Two-sided bounds for a Dirac particle in a Woods–Saxon well

In the continuum in two dimensions (ħ = c = 1, unit mass), the radial Dirac equations are G′ + κG/r = (1 + E − V)F and F′ − κF/r = (1 − E + V)G, with V = −2/(1 + e^(r − 10)). Bound the lowest level above −1 for κ = −3/2 and κ = 1/2. Errors are relative to the binding energy 1 − E.

Bounds are rounded outwards (lower ones down, upper ones up). Errors come from the printed numbers.

Eliminating F shows that Q = ∫[(G′ + κG/r)²/(1 + E − V) + (1 − E + V)G²] dr vanishes on an eigenfunction. Its denominator is positive for E > −1, as V ≤ 0. Completing the square with any guess y(r) for −F/G gives Q ≥ ∫(1 + y²)(L − E)G² dr, where L = V + (1 − y² + y′ − 2κy/r)/(1 + y²). So E ≥ inf L. Since Q falls as E rises, any G with Q < 0 at a trial energy under 1 puts a level below it (Talman's minimax). Averages are taken in G². From a simple start, and with coefficients from convex optimization, each step adds the term that does best and can be rounded and proved in interval arithmetic, with near ties going to the shorter formula. A few of the others, picked by rank, are compared with it, using unrounded and uncertified optima. The tables give L at a few radii, the lower bound's error, and the time to round and prove it. Errors are measured from the middle of a validated node count's interval.

Take κ = −3/2.
1. With y = 0.14, L = V + (0.9804 + 0.42/r)/1.0196 ≥ −0.943, tightest at r ≈ 5.1.
2. Adding r e^(−0.5r) removes 48% of the error. That gain would be 94% as large with r/√(400 + r²) and 26% with 1/(2 + r). With y = 0.3 − 0.32r e^(−0.5r), y′ + 3y/r = 0.9/r + 0.16(r − 8)e^(−0.5r) and L ≥ −0.916, tightest at r ≈ 6.0.
A node count gives −0.88675 < E < −0.88674.
step | L(1) | L(3) | L(4.6) | L(6.2) | L(8) | error | time
1 | −0.626 | −0.899 | −0.940 | −0.928 | −0.749 | 3.0% | 30 ms
2 | −0.804 | −0.892 | −0.899 | −0.915 | −0.776 | 1.6% | 0.1 s
G = r^(3/2) e^(−0.51r) has ⟨V⟩ ≈ −1.95884 and ⟨0.51²/(0.167 − V)⟩ ≈ 0.12516, whose sum is below −1.833, so E ≤ −0.833 (2.8%). G = r^(3/2) e^(−0.0469r²) has ⟨V⟩ ≈ −1.974309 and ⟨(0.0938r)²/(0.1179 − V)⟩ ≈ 0.092189, whose sum is below −1.8821, so E ≤ −0.8821 (0.25%). The Schrödinger equation gives about −0.885939, rest mass included, which only the node count excludes.

Take κ = 1/2.
1. With y = −0.97/r + 0.14, y′ − y/r = 1.94/r² − 0.14/r and L ≥ −0.944, tightest at r ≈ 0 and 5.2.
2. Adding r/√(400 + r²) removes 67% of the error. That gain would be 98% as large with e^(−0.05r). With y = −0.6/r − 0.2 + 1.2r/√(400 + r²), y′ − y/r = 1.2/r² + 0.2/r − 1.2r²/(400 + r²)^(3/2) and L ≥ −0.907, tightest at r ≈ 2.3 and 5.8.
3. Adding r e^(−0.5r) removes 60% of the error. That gain would be 92% as large with r/√(100 + r²). With y = −0.4/r − 0.9 + 3.07r/√(400 + r²) + 0.534r e^(−0.5r), y′ − y/r = 0.8/r² + 0.9/r − 3.07r²/(400 + r²)^(3/2) − 0.267r e^(−0.5r) and L ≥ −0.8959, tightest at r ≈ 1.2, 3.7 and 6.3.
A node count gives −0.88854 < E < −0.88853.
step | L(1) | L(2.9) | L(4.5) | L(6.2) | L(8) | error | time
1 | −0.750 | −0.895 | −0.939 | −0.929 | −0.749 | 2.9% | 80 ms
2 | −0.803 | −0.903 | −0.901 | −0.905 | −0.783 | 0.98% | 0.2 s
3 | −0.8902 | −0.8930 | −0.8942 | −0.8958 | −0.8342 | 0.39% | 0.3 s
G = r^(3/2) e^(−0.5r) has ⟨V⟩ ≈ −1.95453 and ⟨(2/r − 0.5)²/(0.164 − V)⟩ ≈ 0.11771, whose sum is below −1.836, so E ≤ −0.836 (2.8%). G = r^(3/2) e^(−0.0462r²) has ⟨V⟩ ≈ −1.973114 and ⟨(2/r − 0.0924r)²/(0.116 − V)⟩ ≈ 0.089099, whose sum is below −1.884, so E ≤ −0.884 (0.24%).

Without the node counts, the best bounds above put E(1/2) − E(−3/2) between −0.014 and 0.032, which leaves the sign of this spin–orbit splitting open.